14 particles with the inverse-cube repulsion 1/r³ in a periodic 2D cell

14 identical classical particles lie in a periodic cell of area 14, which is a √3 : 2 rectangle. They and their images interact by v(r) = 1/r³. Enclose e₀, the least value of the energy per particle e.

Bounds, including those on the frustration, are rounded outwards (lower ones down, upper ones up). Gaps come from the printed bounds.

The edges are 3.482, 4.021, and the wave exp(2πik·x) with indices (n₁ n₂) has k² = q/48.497, where q = 4n₁² + 3n₂². Take Ewald's split v = s + w with s = ∫ exp(−τr²) τ^(1/2) dτ/Γ(3/2) over τ > π, and let a hat denote the Fourier transform. Then e = b + ½ Σ s(r) + ½ Σ m ŵ(k). The first sum is over a particle's partners and images, averaged over particles, and the second over k ≠ 0, with m = |Σ exp(2πik·x)|²/196. The constant is b = [ŵ(0) − w(0)]/2 = 4.1888. Both sums are nonnegative, so e₀ ≥ 4.188.

A Bravais lattice fits if its reciprocal basis has integer indices with determinant ±14. The best found are:
basis | q | first three r (partners) | ½ Σ s | ½ Σ m ŵ | e, at most
(3 −2) (1 4) | 48, 52 | 0.995 (2), 1.035 (2), 1.252 (2) | 0.186 | 0.119 | 4.494
(2 3) (2 −4) | 43, 64 | 0.942 (2), 1.149 (2), 1.175 (2) | 0.209 | 0.129 | 4.527
(3 1) (2 −4) | 39, 64 | 0.897 (2), 1.149 (2), 1.276 (2) | 0.268 | 0.159 | 4.616
(1 3) (4 −2) | 31, 76 | 0.8 (2), 1.252 (2), 1.457 (2) | 0.521 | 0.274 | 4.984
None of 304 numerical descents beats the first.

Following Delsarte and Yudin, move a function g(x) = Σ g_k cos(2πk·x)/14 from the first sum to the second. Both stay nonnegative if g lies below s summed over images and g_k ≥ −ŵ(k), and the bound rises by [g₀ − g(0)]/2. Linear programs find g, and Taylor bounds on boxes prove the inequality. Gaps are relative to the 0.305 between b and the upper bound. Unused waves have g_k = 0, so their ½ Σ m ŵ is dropped, which is listed for the best trial on the same scale. The relaxed (dual) optimum can give an unused wave an impossible m ≤ −0.002, and the first with k² < 5.5 is named.
q up to | waves | lower bound | gap | dropped | violated | seconds
16 | 16 | 4.241 | 83% | 39% | m(2 1) = −0.47 | 0.1
31 | 30 | 4.339 | 51% | 39% | m(3 1) = −0.14 | 0.2
52 | 50 | 4.409 | 28% | 2.5% | m(4 2) = −0.16 | 0.2
108 | 94 | 4.457 | 12% | under 0.1% | m(3 5) = −0.23 | 0.3
163 | 150 | 4.467 | 8.9% | under 0.1% | m(6 3) = −0.15 | 0.5
244 | 216 | 4.467 | 8.9% | under 0.1% | m(5 7) = −0.080 | 0.5
So 4.467 ≤ e₀ ≤ 4.494.

Some waves of the best certificate, with m averaged over those related by symmetry (uncertified; 0 means zero within the solvers' tolerance):
indices | number | q | k | ŵ | ŵ + g_k | m, relaxed | m, trial
(0 1) | 2 | 3 | 0.249 | 5.11 | 5.68 | 0 | 0
(1 0) | 2 | 4 | 0.287 | 4.35 | 4.87 | 0 | 0
(1 1) | 4 | 7 | 0.380 | 2.87 | 3.23 | 0 | 0
(0 3) | 2 | 27 | 0.746 | 0.376 | 0.337 | 0 | 0
(2 2) | 4 | 28 | 0.760 | 0.344 | 0.234 | 0 | 0
(1 3) | 4 | 31 | 0.800 | 0.265 | 0.174 | 0 | 0
(3 0) | 2 | 36 | 0.862 | 0.173 | 0.029 | 0 | 0
(3 1) | 4 | 39 | 0.897 | 0.134 | 0.016 | 0 | 0
(2 3) | 4 | 43 | 0.942 | 0.0965 | 0 | 0.033 | 0
(0 4) | 2 | 48 | 0.995 | 0.0644 | 0 | 0.095 | 0
(3 2) | 4 | 48 | 0.995 | 0.0644 | 0 | 0.32 | 0.50
(1 4) | 4 | 52 | 1.035 | 0.0468 | 0 | 0.32 | 0.50
(3 3) | 4 | 63 | 1.140 | 0.0198 | 0 | 0.28 | 0
(2 4) | 4 | 64 | 1.149 | 0.0183 | 0 | 0.12 | 0
(4 0) | 2 | 64 | 1.149 | 0.0183 | 0 | 0.24 | 0
(4 1) | 4 | 67 | 1.175 | 0.0145 | 0 | 0.16 | 0
(0 5) | 2 | 75 | 1.244 | 0.00791 | 0 | 0.19 | 0
(4 2) | 4 | 76 | 1.252 | 0.00733 | 0 | 0.066 | 0.50
(1 5) | 4 | 79 | 1.276 | 0.00585 | 0.016 | 0 | 0
(3 4) | 4 | 84 | 1.316 | 0.00403 | 0.0064 | 0 | 0
(2 6) | 4 | 124 | 1.599 | 0.000217 | 0.0082 | 0 | 0.50
Over all waves, and from unrounded values, the trial's ½ Σ (ŵ + g_k) m is 33% of the gap, with 32% from (2 6), and its pairs' s − g is the rest.

The infinite triangular crystal has e = 4.4464. This cell provably frustrates it, by between 0.020 and 0.048 per particle.